Weighted cluster bounds for the spinless t–V model on the simple cubic lattice at n = 1/6

Spinless fermions move on an infinite three-dimensional lattice. The bond vectors, in the lattice basis, are (1,0,0), (0,1,0), (0,0,1). Each site has six bonds.

  H = Σ_bonds [−t T_ij + V n_i n_j],

with T_ij = c†_i c_j + h.c. and n_i = c†_i c_i. Here t = 1 and V = 0.5. There are n = 1/6 fermions per site, and e is the ground-state energy per site. How well do clusters of 2 to 14 sites bound e from below?

Bounds are rounded outwards (lower ones down, upper ones up), and a tiny safety margin can shift even round values. Unless stated otherwise, gaps and percentages come from the printed numbers.

Single bonds. First write H as a sum of two-site operators h.
  3 per cell: h = −T_12 + 0.5 n_1 n_2. With N = 0 to 2 fermions the lowest levels are 0, −1 and 0.5.
A bond holds N = 1/3 on average, and the cheapest mixture has N = 0 and 1, with weights 2/3 and 1/3, so e ≥ 3 × [2/3 × (0) + 1/3 × (−1)] = −1.0000.

Upper bounds come from trial states. Uncorrelated sites, filled at random, have energy 1/24. A Hartree–Fock state with about equal densities on all sites gives e ≤ −0.5859. Separate rods holding 13/18 of the bonds, in matrix-product states of bond dimension 50, give e ≤ −0.4915. A gap is the distance from a lower bound to −0.5859, relative to the energy 1/24 + 0.5859 ≈ 0.6276 gained over the uncorrelated sites.

Anderson's clusters. Averaging a ground state over the lattice's symmetries keeps its energy and gives equivalent terms equal means. So if a cluster operator h has the same total coefficient, for each type of term, as one cell of H − μ Σ n_i, then e − (1/6)μ = ⟨h⟩, which is at least the lowest level λ of h over all sectors of particle number. Each bound has its own best μ, and a cluster's means refer to a mixture of the lowest states of h with the right density. The table gives the lower bound on e when each total is shared equally, and when the shares are optimized. Sites are named by position, so 100 is the site at (1,0,0).
row | sites | shape | bonds | largest sector | equal weights | optimized | gap | seconds
(a) | 000 001 010 | path | 2 | 3 | −1.0607 | −1.0001 | 66% | <0.1
(b) | 000 001 010 011 | 4-ring | 4 | 6 | −1.0001 | −1.0001 | 66% | <0.1
(c) | 000 001 010 100 | star | 3 | 6 | −1.1548 | −1.0001 | 66% | <0.1
(d) | 000 001 010 011 100 | 4-ring, one dangling site | 5 | 10 | −1.0679 | −1.0001 | 66% | <0.1
(e) | 001 010 011 012 021 | star | 4 | 10 | −1.2501 | −1.0001 | 66% | <0.1
(f) | 000 001 010 011 100 101 | two 4-rings | 7 | 20 | −1.0347 | −1.0001 | 66% | <0.1
(g) | 001 010 011 012 021 111 | star | 5 | 20 | −1.3417 | −1.0001 | 66% | <0.1
(h) | 000 001 010 011 100 101 110 | three 4-rings | 9 | 35 | −0.9313 | −0.9117 | 52% | <0.1
(i) | 011 101 110 111 112 121 211 | star | 6 | 35 | −1.2090 | −0.9077 | 51% | 0.1
(j) | 000 001 010 011 100 101 110 111 | six 4-rings | 12 | 70 | −0.8237 | −0.8237 | 38% | <0.1
(k) | 011 012 101 110 111 112 121 211 | 4-ring, four dangling sites | 8 | 70 | −1.0987 | −0.8753 | 46% | 0.1
(l) | 000 001 002 010 011 100 101 110 111 | six 4-rings, one dangling site | 13 | 126 | −0.8437 | −0.8120 | 36% | 0.2
(m) | 010 011 012 101 110 111 112 121 211 | two 4-rings, three dangling sites | 10 | 126 | −0.9836 | −0.8433 | 41% | 0.2
(n) | 000 001 002 010 011 012 100 101 110 111 | seven 4-rings | 15 | 252 | −0.8392 | −0.7957 | 33% | 0.3
(o) | 010 011 012 021 101 110 111 112 121 211 | three 4-rings, two dangling sites | 12 | 252 | −0.9077 | −0.8001 | 34% | 0.3
(p) | 000 001 002 010 011 012 100 101 102 110 111 112 | eleven 4-rings | 20 | 924 | −0.8036 | −0.7513 | 26% | 0.5
(q) | 011 012 101 102 110 111 112 113 121 122 211 212 | four 4-rings, two dangling sites | 15 | 924 | −0.8844 | −0.7466 | 26% | 0.5
(r) | 000 001 002 010 011 012 021 100 101 102 110 111 112 121 | twelve 4-rings | 23 | 3432 | −0.7850 | −0.7348 | 24% | 2
(s) | 010 011 012 021 101 110 111 112 120 121 122 131 211 221 | six 4-rings, two dangling sites | 19 | 3432 | −0.8602 | −0.7372 | 24% | 4
With equal weights (c), (d), (e), (f), (g), (i), (k), (l), (m), (n), (o), (q) and (s) each lose to some smaller cluster. Optimized, (p) with 12 sites beats every equal-weight row. At equal size, optimized (i) beats (h) and (q) beats (p) despite having fewer bonds.

Number the sites as listed, from 1. Row (l) has bonds 12 14 16 23 25 27 45 48 59 67 68 79 89. In its certificate, at μ = −2.12, h is the sum over rows of the coefficient times the average of the operators.
operators | equal share | mean at equal shares (uncertified) | optimized coefficient, rounded
T_ij, total −3:
  T_12, T_25, T_27 | 3/13 | 0.33 | −0.84
  T_14, T_16, T_45, T_59, T_67, T_79 | 6/13 | 0.21 | −1.35
  T_23 | 1/13 | 0.38 | −0.22
  T_48, T_68, T_89 | 3/13 | 0.35 | −0.59
n_i n_j, total 1.5:
  n_1 n_2, n_2 n_5, n_2 n_7 | 3/13 | 0.01 | 0.41
  n_1 n_4, n_1 n_6, n_4 n_5, n_5 n_9, n_6 n_7, n_7 n_9 | 6/13 | 0.01 | 0.78
  n_2 n_3 | 1/13 | 0.004 | 0.27
  n_4 n_8, n_6 n_8, n_8 n_9 | 3/13 | 0.004 | 0.04
n_i, total 2.12:
  n_1, n_5, n_7 | 1/3 | 0.13 | 0.65
  n_2 | 1/9 | 0.32 | 0.54
  n_3 | 1/9 | 0.13 | 0.12
  n_4, n_6, n_9 | 1/3 | 0.14 | 0.57
  n_8 | 1/9 | 0.25 | 0.24
With 0, 1, 2, … fermions the lowest levels are about 0.00, −0.459, −0.458, −0.439, −0.36, −0.11, 0.51, 1.20, 2.05, 3.62. The proved minimum gives e ≥ −0.4593 − 2.12 × 1/6 ≥ −0.8127. A separate certificate, not shown, has less rounded coefficients, and its own minimum over all particle numbers gives −0.8120. Equal weights let ⟨n_2⟩ exceed ⟨n_3⟩ by 0.19, and the optimum brings both to about 0.17.

Reweighting (l) gains 0.0317, or 12% of its gap at equal weights. By the unrounded bounds of separate runs, reweighting only n_i gives 92% of that gain, only T_ij gives 61% and only n_i n_j gives 10%. Reweighting all but n_i gives 74%, all but T_ij gives 95% and all but n_i n_j gives 99%.

The gap 0.2261 of (l) splits among the terms of H by the difference of their uncertified means:
term | coefficient per site | mean in the bound | in the best trial state | part of the gap
T_ij | −3 | 0.2739 | 0.2040 | 0.210
n_i n_j | 1.5 | 0.0065 | 0.0174 | 0.016

Result: −0.7348 ≤ e ≤ −0.5859, a gap of 24%. The lower bound comes from row (r), by a separate certificate that is not shown.